One electron on the bare nuclei of C₂H₆OS (SMILES COCS)

The 10 nuclei of C₂H₆OS are fixed by this idealized Z-matrix, in bohr and degrees:
C1
O2 C1 2.7
C3 O2 2.7 C1 112
S4 C3 3.4 O2 110 C1 180
H5 C1 2.05 O2 108 C3 180
H6 C1 2.05 O2 111 C3 60
H7 C1 2.05 O2 111 C3 −60
H8 C3 2.05 O2 110 C1 60
H9 C3 2.05 O2 110 C1 −65
H10 S4 2.55 C3 95 O2 45
One nonrelativistic electron in ℝ³ has H = −½Δ − Σ Zᵢ/rᵢ in atomic units. We enclose the deepest levels of this ion, C₂H₆OS⁴¹⁺.

Bounds are rounded outwards (lower ones down, upper ones up). Percentages come from the printed numbers.

Near a nucleus Z, the other 9 attract by Φ + U₁ + U₂ + …, where the multipole Uₗ has the angular mean square (Mₗrˡ)²/(2l+1), so M₁ is the field. Its 1s level should be near e = −Z²/2 − Φ. Distances are shown rounded, but all sums use them unrounded.
O2: Φ = 2×6/2.7 + 16/5.01 + 1/3.86 + 2×1/3.93 + 2×1/3.91 + 1/4.94 ≈ 9.118, so e ≈ −41.118. The fields, 0.82 from C1, 0.82 from C3, 0.64 from S4, 0.067 from H5 and 5 more, combine to M₁ = 1.19; M₂ = 0.507 and M₃ = 0.191.
S4: Φ = 6/7.50 + 8/5.01 + 6/3.4 + 1/8.87 + 2×1/8.14 + 1/4.50 + 1/4.40 + 1/2.55 ≈ 5.361, so e ≈ −133.361. The fields, 0.52 from C3, 0.32 from O2, 0.15 from H10, 0.11 from C1 and 5 more, combine to M₁ = 1.06; M₂ = 0.206 and M₃ = 0.060.

Cutting space into disjoint balls and their exterior, with Neumann conditions, lowers every level. For a nucleus alone in a ball of radius d, the slopes of hydrogen's regular s and p solutions at Zd give floors, in units of Z²: S (d = 1) has its first two levels above −0.501×256 and −0.126×256; O (d = 0.7) has its first two levels above −0.503×64 and −0.181×64; C (d = 0.7) has no level under −0.522×36; H (d = 0.6) has no level under −2.557. In S4's ball the others attract by at most Σ Z/(distance − 1) ≈ 6/6.50 + 8/4.01 + 6/2.4 + 1/7.87 + 2×1/7.14 + 1/3.50 + 1/3.40 + 1/1.55, which rounds up to 7.1. The exterior's potential is harmonic, so it is lowest on some ball's surface. For each ball, here are that attraction, the floors under its first two levels, and the floor under the potential on its surface.
ball | others | first | second | surface
C1 | 10.8 | −29.6 | – | −19.4
O2 | 11.6 | −43.8 | −23.2 | −23.1
C3 | 14.0 | −32.8 | – | −22.6
S4 | 7.1 | −135.4 | −39.4 | −23.1
H9 (the worst H) | 13.4 | −16.0 | – | −15.1
So at most 2 levels lie under ρ = −39.4, set by S4's second level, and the ground energy is at least −135.4, against −882 for the united atom. The balls tried give no ρ a full hartree above the 1s levels of C, so those aren't enclosed.

With that count, Temple's lower bound lies about σ²/(−39.4 − e) under the energy of a trial function with variance σ². A plain 1s has σ² ≈ M₁²/Z² + 9M₂²/2Z⁴ + 45M₃²/Z⁶. The factor 1 + Σ Uₗ(1/(lZ²) + r/((l+1)Z)), over l ≤ L, cancels those multipoles and gains about 9M₁²/4Z⁴ + 15M₂²/2Z⁶ + 525M₃²/8Z⁸.
O2: σ² ≈ 1.19²/64 + 0.507²/910 + 0.191²/5825 ≈ 0.022, and with every remainder bounded it is at most 0.023, costing 0.023/1.72 = 0.013. Polarizing gains 0.00078 + 7.4×10⁻⁶ + 1.4×10⁻⁷, and leaves σ² ≤ 0.00031, 1.3×10⁻⁵, 5.0×10⁻⁶ for L = 1, 2, 3.
S4: σ² ≈ 1.06²/256 + 0.206²/14564 + 0.060²/372827 ≈ 0.0044, and with every remainder bounded it is at most 0.0044, costing 0.0044/94.0 = 4.7×10⁻⁵. Polarizing gains 3.9×10⁻⁵ + 1.9×10⁻⁸ + 5.5×10⁻¹¹, and leaves σ² ≤ 3.2×10⁻⁶, 2.1×10⁻⁸, 1.1×10⁻⁸ for L = 1, 2, 3.

Lehmann's method treats the 2 functions together: if (H−λ)(H−ρ) is negative on the span of m of them, m levels lie between λ and ρ. Terms between sites are bounded by Cauchy–Schwarz. This and Ritz's upper bounds take 0.2 s of interval arithmetic. The table has each level's enclosure without polarization, its widths before rounding as L grows, and the best enclosure.
level | near | L=0 | widths at L=1, 2, 3 | best | width/Φ
1 | S4 | [−133.360666, −133.360618] | 3×10⁻⁸, 2×10⁻¹⁰, 1×10⁻¹⁰ | [−133.360657202, −133.360657200] | 4×10⁻⁸%
2 | O2 | [−41.131, −41.117] | 0.0002, 7×10⁻⁶, 3×10⁻⁶ | [−41.118536, −41.118532] | 4×10⁻⁵%

To more digits O2's e is in [−41.1177505, −41.1177504], so level 2 lies between 0.000781 and 0.000786 below it. The balls' −135.4 was 1.5% too low.